O(4) quantum rotors on the rectangular lattice

Each site of the infinite rectangular lattice has a unit vector n with 4 components, whose squared angular momentum L² has levels l(l + 2). A site has 2 horizontal bonds and 2 vertical bonds.
H = ½ Σ L_i² − 2 Σ_horizontal n_i·n_j − ½ Σ_vertical n_i·n_j.
Bound the ground-state energy per site, e.

Bounds are rounded outwards (lower ones down, upper ones up). Gaps come from the printed bounds.

Write the coupling as −(5/2)n·γn, where the matrix γ has 0.4 on horizontal bonds and 0.1 on vertical bonds. Then −1 ≤ γ ≤ 1, and dropping L² gives e ≥ −5/2. Next give each bond the share |γ_ij| of its ends' kinetic energy. Its ground state is rotation invariant, and there it is |γ_ij| times the pendulum L² − 5 cos θ, with cos θ = n_i·n_j, which is tridiagonal on the zonal harmonics C_l, since cos θ C_l = ((l + 2)C_(l+1) + l C_(l−1))/(2l + 2). Its off-diagonal entries are negative, so putting any positive numbers in place of the C_l bounds it by the least ratio of a row's value to its C_l. Successive ratios C_l/C_(l−1) = 0.319, 0.181, 0.115, 0.0886, 1, 1, … give at least −1.598. The shares add up to ½ per site, so e ≥ −0.799.

Completing a square gives L_i² ≥ div F_i − F_i² for any tangent field F_i. For a matrix B = b(γ), let F_i be the part of (Bn)_i tangent to the sphere, and s = n_i·(Bn)_i. Then L_i² ≥ 3(B_ii − s) + s² − (Bn)_i², and s² − 3s ≥ −9/4. What is left of H is a quadratic form in unit vectors, which its extreme eigenvalue bounds, so
e ≥ (3/2) tr b − 9/8 − ½ max(b² + 5γ),
with the trace taken per site and the maximum over −1 ≤ γ ≤ 1. Closed walks, with steps u = 0.4 and v = 0.1, give tr γ² = 2u² + 2v² = 0.34, tr γ⁴ = 6u⁴ + 24u²v² + 6v⁴ = 0.1926 and tr γ⁶ = 20u⁶ + 180u⁴v² + 180u²v⁴ + 20v⁶ = 0.1309, while tr γ = tr γ³ = tr γ⁵ = 0.
b = 2.15 − 1.16γ has tr b = 2.15 and b² + 5γ = 4.6225 + 0.012γ + 1.3456γ² ≤ 5.981, so e ≥ −0.891.
b = 2.3 − 1.23γ − 0.41γ² has tr b = 2.1606 and b² + 5γ = 5.29 − 0.658γ − 0.3731γ² + 1.0086γ³ + 0.1681γ⁴ ≤ 5.436, so e ≥ −0.603.
b = 2.29 − 1.09γ − 0.44γ² − 0.26γ³ has tr b = 2.1404 and b² + 5γ = 5.2441 + 0.0078γ − 0.8271γ² − 0.2316γ³ + 0.7604γ⁴ + 0.2288γ⁵ + 0.0676γ⁶ ≤ 5.25, so e ≥ −0.540.
The spherical model's b = √(5 − 5γ) has tr b ≥ 2.1090 by Gauss quadrature, so e ≥ −0.462, which is the spin-wave energy less 9/8.

From above, independent rotors with |ψ|² = exp(κ cos θ) have ⟨cos θ⟩ = m(κ) = I₂(κ)/I₁(κ) and energy (3/8)κm − (5/2)m². At κ = 2.7, m = 0.5330 and e ≤ −0.170. Let h = 5γn. The Jastrow state |ψ|² = exp(½β Σ n·h) has, by parts, the energy ((3/8)β − ½)⟨n·h⟩. Take β = 0.52. Given the neighbours, n·h has the mean |h|m(β|h|). As m(x)/x falls, |h| ≤ 5, and ⟨h²⟩ ≥ 17/2 by Griffiths' inequality, ⟨n·h⟩ ≥ 1.7m(2.6) ≥ 0.8845, and e ≤ −0.269. Let |ψ|² be the distribution of the directions of Gaussian vectors, each component with covariance R = (5 + 0.18 − 5γ)^(−1/2). Their correlation ρ ≥ 0.27974 and 0.11866 across bonds gives ⟨n_i·n_j⟩ = (9π/32)ρ ₂F₁(½, ½; 3; ρ²) ≥ 0.24881 and 0.10496. The kinetic energy is ⅛ of the Fisher information under rotations, which forgetting the lengths can't raise. So it is at most (3/2)(R_ii (R⁻¹)_ii − 1) ≤ 0.27588, and e ≤ 0.27588 − 2 × 0.24881 − 1/2 × 0.10496 ≤ −0.274.

The table collects the lower bounds, by the degree of b. Gaps to −0.274 are relative to the best trial state's |e|, 0.274.
method | e ≥ | gap | seconds
single bonds | −0.799 | 192% | –
degree 1 | −0.891 | 225% | 0.01
degree 2 | −0.603 | 120% | 0.009
degree 3 | −0.540 | 97% | 0.02
degree 5 | −0.486 | 77% | 0.02
degree 8 | −0.470 | 72% | 0.05
square root | −0.462 | 69% | 0.09
So −0.462 ≤ e ≤ −0.274. Second-order perturbation theory gives −(4 + 1/4)/12 ≈ −0.354, which isn't excluded. Spin waves give −5/2 + 3/2 × 2.109 ≈ 0.66, above a trial state.
The structure factor S(k) averages to n² = 1 over the zone. For k ≠ 0, reflection positivity caps each component's susceptibility at 1/ε, with ε = 5(1 − γ(k)), and its double commutator with H is 3/4. So S(k) ≤ ½√(12/ε), whose average is at most ½√12 × 0.616. That is 1.07, which doesn't prove long-range order.

With the coupling scaled, and the better lower bound's gap relative to the size of the upper bound:
factor | e ≥ (bonds) | e ≥ (square root) | e ≤ | state | gap
1/8 | −0.01619 | −0.00738 | −0.00549 | Jastrow | 34%
1/4 | −0.0639 | −0.0294 | −0.0215 | Jastrow | 37%
1/2 | −0.239 | −0.117 | −0.080 | Jastrow | 46%
2 | −2.32 | −1.66 | −1.23 | product | 35%
4 | −5.93 | −4.80 | −4.25 | product | 13%
16 | −31.19 | −28.48 | −27.53 | product | 3.5%